Boundary terms in a cluster bound for the spinless t–V model on a chain with triangles and five sites per cell at n = 1/2

Spinless fermions move on an infinite one-dimensional lattice with sites A, B, C, D and E in each cell. Each cell's bonds, with the far end's cell offset in brackets, are of four types:
  α: A–B
  β: B–D
  γ: C–D, D–E, C–D(1), E–D(1)
  δ: C–E
Coordination numbers are 1 for A, 2 for B, 3 for C and E, and 5 for D.

  H = Σ_bonds [−t T_ij + V q_i q_j],

with T_ij = c†_i c_j + h.c. and q_i = n_i − ½. Here t = 1 and V = 3. There are n = 1/2 fermions per site, or 5/2 per cell, and e is the ground-state energy per site.

Take the cluster C0 D0 E0 A1 B1 C1 D1 E1, with sites numbered 1 to 8 in that order. Sites are named by position, so B1 is site B of cell 1. Which equalities between the means of equivalent operators raise its lower bound on e most, starting from equal weights?

Bounds are rounded outwards (lower ones down, upper ones up). Gaps and percentages come from the printed numbers.

Averaging a ground state over the lattice's symmetries keeps its energy and gives equivalent terms equal means. The equivalent sites are C ~ E. So if a cluster operator h has the same total coefficient, for each type of term, as one cell of H − μ Σ q_i, then 5e = ⟨h⟩, which is at least the lowest level λ of h over all sectors of particle number. Each bound has its own best μ, and a cluster's means refer to a mixture of the lowest states of h with the right density. The cluster has the bonds α 45, β 57, γ 12 17 23 37 67 78, δ 13 68. Equal weights give
  h = −(T_45 + T_57) − (2/3)(T_12 + T_17 + T_23 + T_37 + T_67 + T_78) − 0.5(T_13 + T_68) + 3(q_4 q_5 + q_5 q_7) + 2(q_1 q_2 + q_1 q_7 + q_2 q_3 + q_3 q_7 + q_6 q_7 + q_7 q_8) + 1.5(q_1 q_3 + q_6 q_8) − μ[(q_4 + q_5) + 0.5(q_1 + q_2 + q_3 + q_6 + q_7 + q_8)],
and e ≥ −1.1424 at μ ≈ 0.01. The largest sector has 70 states. Some of the means that should agree are (uncertified)
  T_12 0.492, T_17 0.404, T_67 0.130;
  q_1 q_2 −0.145, q_1 q_7 −0.131, q_6 q_7 −0.013;
  T_13 0.417, T_68 0.943;
  q_1 q_3 0.042, q_6 q_8 −0.222;
  q_1 −0.292, q_6 −0.028.

Upper bounds come from trial states. Uncorrelated sites, filled at random, have energy 0. A Hartree–Fock state in a doubled cell (densities that differ by up to 0.14 on equivalent sites) gives e ≤ −1.0199. Matrix-product states of bond dimension 16 and 40 give e ≤ −1.0405 and −1.0408. A gap is the distance from a lower bound to −1.0408, relative to the energy 1.0408 gained over the uncorrelated sites.

If operators F and G are equivalent in the lattice, a multiple of F − G may be added to h, and the best one forces ⟨F⟩ = ⟨G⟩. Below, operators are averaged over the permutations generated by (6 8) and (1 3). For the five types of operator whose means disagree most, among simple ones on up to three orbitals, imposing just the most violated relation gives
  T_68 − T_13, with mean 0.526: e ≥ −1.1123;
  T_12 − T_67, with mean 0.362: e ≥ −1.1226;
  q_1 q_3 − q_6 q_8, with mean 0.264: e ≥ −1.1052;
  q_6 T_13 − q_1 T_68, with mean 0.263: e ≥ −1.1352;
  q_6 − q_1, with mean 0.264: e ≥ −1.1362.
Each step below makes such trials and keeps the best, reoptimizing all coefficients. An arrow is a translation, and ~ another symmetry.
step | F | G | their sites | ⟨F⟩, ⟨G⟩ before | both after | lower bound | its rise as a share of the starting gap
1 | q_1 q_3 | q_6 q_8 | C0 E0 → C1 E1 | 0.042, −0.222 | 0.030 | −1.1052 | 37%
2 | T_12 | T_17 | C0 D0 ~ C0 D1 | 0.556, 0.271 | 0.375 | −1.0964 | 8.7%
3 | q_2 | q_7 | D0 → D1 | 0.198, 0.053 | 0.059 | −1.0902 | 6.1%
4 | T_68 | T_13 | C1 E1 → C0 E0 | 0.497, 0.447 | 0.486 | −1.0881 | 2.1%
5 | q_2 T_13 | q_7 T_13 | D0 C0 E0 ~ D1 C0 E0 | 0.028, 0.008 | 0.014 | −1.0867 | 1.4%
6 | q_6 | q_1 | C1 → C0 | −0.025, −0.060 | −0.049 | −1.0851 | 1.6%
7 | q_2 T_17 | q_7 T_12 | D0 C0 D1 ~ D1 C0 D0 | 0.106, 0.085 | 0.107 | −1.0830 | 2.1%
8 | q_1 q_7 | q_1 q_2 | C0 D1 ~ C0 D0 | −0.095, −0.102 | −0.096 | −1.0819 | 1.1%
9 | q_1 T_23 | q_1 T_37 | C0 D0 E0 ~ C0 E0 D1 | −0.121, −0.128 | −0.128 | −1.0816 | 0.3%

Steps 5, 7 and 9 bring in operators that h did not contain. Rounded to three decimals, the final certificate, at μ = 0.845, adds to h
  0.078(q_1 q_3 − q_6 q_8) + 0.683(T_12 − T_17) + 0.014(q_2 − q_7) + 0.385(T_68 − T_13) + 0.526(q_2 T_13 − q_7 T_13) + 0.618(q_6 − q_1) − 0.27(q_2 T_17 − q_7 T_12) + 2.926(q_1 q_7 − q_1 q_2) + 0.404(q_1 T_23 − q_1 T_37).
With 0, 1, 2, … fermions the lowest levels are about 7.36, −0.80, −3.74, −5.408, −5.408, −5.408, −5.36, −4.19, 3.14. The proved minimum gives e ≥ −5.4078/5 ≥ −1.0816.

Optimizing the weights of H's terms imposes 8 relations and gives −1.0827. Whole families add to that:
family | more relations | lower bound | share of that gap closed
+ q_k T_ij | 27 | −1.0812 | 3.6%
+ q_k q_i q_j | 8 | −1.0816 | 2.6%
+ q_i q_j | 2 | −1.0824 | 0.7%
+ T_ij | 2 | −1.0824 | 0.7%
+ the families on up to two orbitals together | 4 | −1.0823 | 1.0%
+ the families on up to three orbitals together | 39 | −1.0812 | 3.6%
The single families' largest mismatches at the optimized weights are q_2 T_13 0.039 against q_7 T_13 0.027; q_1 q_3 q_7 0.006 against q_1 q_2 q_3 −0.001; q_1 q_4 −0.050 against q_4 q_6 −0.054; T_14 −0.086 against T_46 −0.115.
The last row took 0.6 s from a warm start, and the nine chosen relations reach 99.3% of its gain over their starting point.

The gap 0.0404 of the best bound splits among the terms of H by the difference of their uncertified means:
term | coefficient per site | mean in the bound | in the best trial state | part of the gap
T_ij on α bonds | −0.2 | 0.86173 | 0.82603 | 0.007
q_i q_j on α bonds | 0.6 | −0.23040 | −0.21848 | 0.007
T_ij on β bonds | −0.2 | 0.29184 | 0.35244 | −0.012
q_i q_j on β bonds | 0.6 | −0.10535 | −0.11108 | −0.003
T_ij on γ bonds | −0.8 | 0.35797 | 0.30426 | 0.043
q_i q_j on γ bonds | 2.4 | −0.09395 | −0.06416 | 0.071
T_ij on δ bonds | −0.2 | 0.55230 | 0.72002 | −0.034
q_i q_j on δ bonds | 0.6 | −0.04442 | −0.11001 | −0.039

Result: −1.0812 ≤ e ≤ −1.0408, a gap of 3.9%. The lower bound comes from adding the family q_k T_ij, by a separate certificate that is not shown. The best mean-field energy found, −1.0199, is too high by 0.0209 to 0.0613.